Quantum free energy of a fourfold warped Mexican hat at T = 1/3

With ħ and Boltzmann's constant 1, H = (p_x² + p_y²)/2 + V on the whole plane, and V = −x² − y² + (1/4)(x² + y²)² + (1/2)x²y². Bound F = −T ln Z, where Z = tr e^(−H/T).

Bounds are rounded outwards (lower ones down, upper ones up), and the gaps between them come from the printed numbers, unless stated otherwise.

Expanded, V = (1/4)x⁴ + x²y² + (1/4)y⁴ − x² − y².

Take a Gaussian state centred at 0 with covariances [3/5, 0; 0, 3/5] in position and [1/2, 0; 0, 1/2] in momentum. By Wick, ⟨x⁴⟩ = 27/25, ⟨x²y²⟩ = 9/25, ⟨y⁴⟩ = 27/25, ⟨x²⟩ = 3/5 and ⟨y²⟩ = 3/5, so ⟨H⟩ = 1/2 + 27/100 + 9/25 + 27/100 − 3/5 − 3/5 = 1/5. The covariances' product has eigenvalues (n + ½)² = 3/10, 3/10, and those Bose occupations give the entropy S = Σ[(n + 1)ln(n + 1) − n ln n] ≈ 0.3881. Any state has ⟨H⟩ − TS ≥ F (Gibbs–Bogoliubov), so F ≤ 0.0707.

Oscillator states |n,m⟩ of frequencies 1 and 1 have ⟨H⟩ = (3/8)n² + nm + (3/8)m² + (3/8)n + (3/8)m + 1/8, whose lowest values are 0.125, 0.875, 0.875, 2.375, 2.375, 2.625. By Peierls's inequality their Boltzmann factors sum to at most Z, so all those with n, m ≤ 17 together give F ≤ 0.0605.

From below, V = (1/6)x² + (1/6)y² − 49/36 + P with P = (1/4)(x² + y² − 7/3)² + (1/2)(xy)² ≥ 0. Dropping P lowers every level, and leaves a harmonic well with floor −49/36 and ω² = 1/3, 1/3. The floor plus Σ T ln(2 sinh(ω/2T)), about −1.36111 + 0.22377 + 0.22377, gives F ≥ −0.9136.

Golden–Thompson, tr e^(A+B) ≤ tr e^A e^B, puts F above its classical value: Z ≤ (T/2π) ∫e^(−V/T). The first factor is 0.0530516, and interval arithmetic puts the integral at most 72.3622, so F ≥ −0.4484.

Jensen's inequality for paths about their centroid (Feynman–Hibbs) smears V with variance 1/(12T) = 1/4 into (1/4)x⁴ + x²y² + (1/4)y⁴ − (3/8)x² − (3/8)y² − 11/32. The same formula then bounds Z from below, with an integral of at least 18.383, so F ≤ 0.0084.

Another split, picked for its gap in a larger basis, is V = (3/2)x² + (3/2)y² − 25/4 + P with P = (1/4)(x² + y² − 5)² + (1/2)(xy)². Now keep P, and let Π project on the harmonic well's states of few quanta. The levels of ΠHΠ bound F from above. Replacing P by the smaller PΠ(ΠPΠ)⁻¹ΠP (Bazley–Fox) bounds it from below, and changes only finitely many harmonic levels, so the rest sum exactly. Gaps are relative to the estimated mean energy above V's minimum, Δ ≈ 1.15.
quanta | states | F ≥ | F ≤ | gap/Δ | time
1 | 3 | −1.587 | 0.426 | 175% | <0.01 s
2 | 6 | −0.448 | 0.016 | 40% | <0.01 s
4 | 15 | −0.085 | −0.065 | 1.7% | <0.01 s
6 | 28 | −0.0788 | −0.0749 | 0.34% | <0.01 s
8 | 45 | −0.07768 | −0.07717 | 0.044% | 0.01 s
12 | 91 | −0.077522 | −0.077505 | 0.0015% | 0.02 s
16 | 153 | −0.0775167 | −0.0775161 | 5.2×10⁻⁵% | 0.05 s
With 15 states the first levels lie in [−0.01, 0.01], [0.68, 0.74], [0.68, 0.74], [1.50, 1.55], [1.91, 2.01], [2.17, 2.27]. With the first split, 45 states would leave an unrounded gap of 6.0% of Δ. That split's harmonic bound beats the first row's lower bound.

These are the bounds on F over a range of temperatures, with each simple method's parameters chosen anew.
T | harmonic: F ≥ | classical: F ≥ | 153 states | Gaussian: F ≤ | Peierls: F ≤ | Hibbs: F ≤
2/3 | −1.416 | −0.703 | [−0.438, −0.437] | −0.213 | −0.259 | −0.409
1/3 | −0.914 | −0.449 | [−0.078, −0.077] | 0.071 | 0.061 | 0.009
1/6 | −0.783 | −0.496 | [−0.007, −0.006] | 0.111 | 0.110 | 0.199
1/12 | −0.764 | −0.625 | [−0.002, −0.001] | 0.111 | 0.111 | 1.008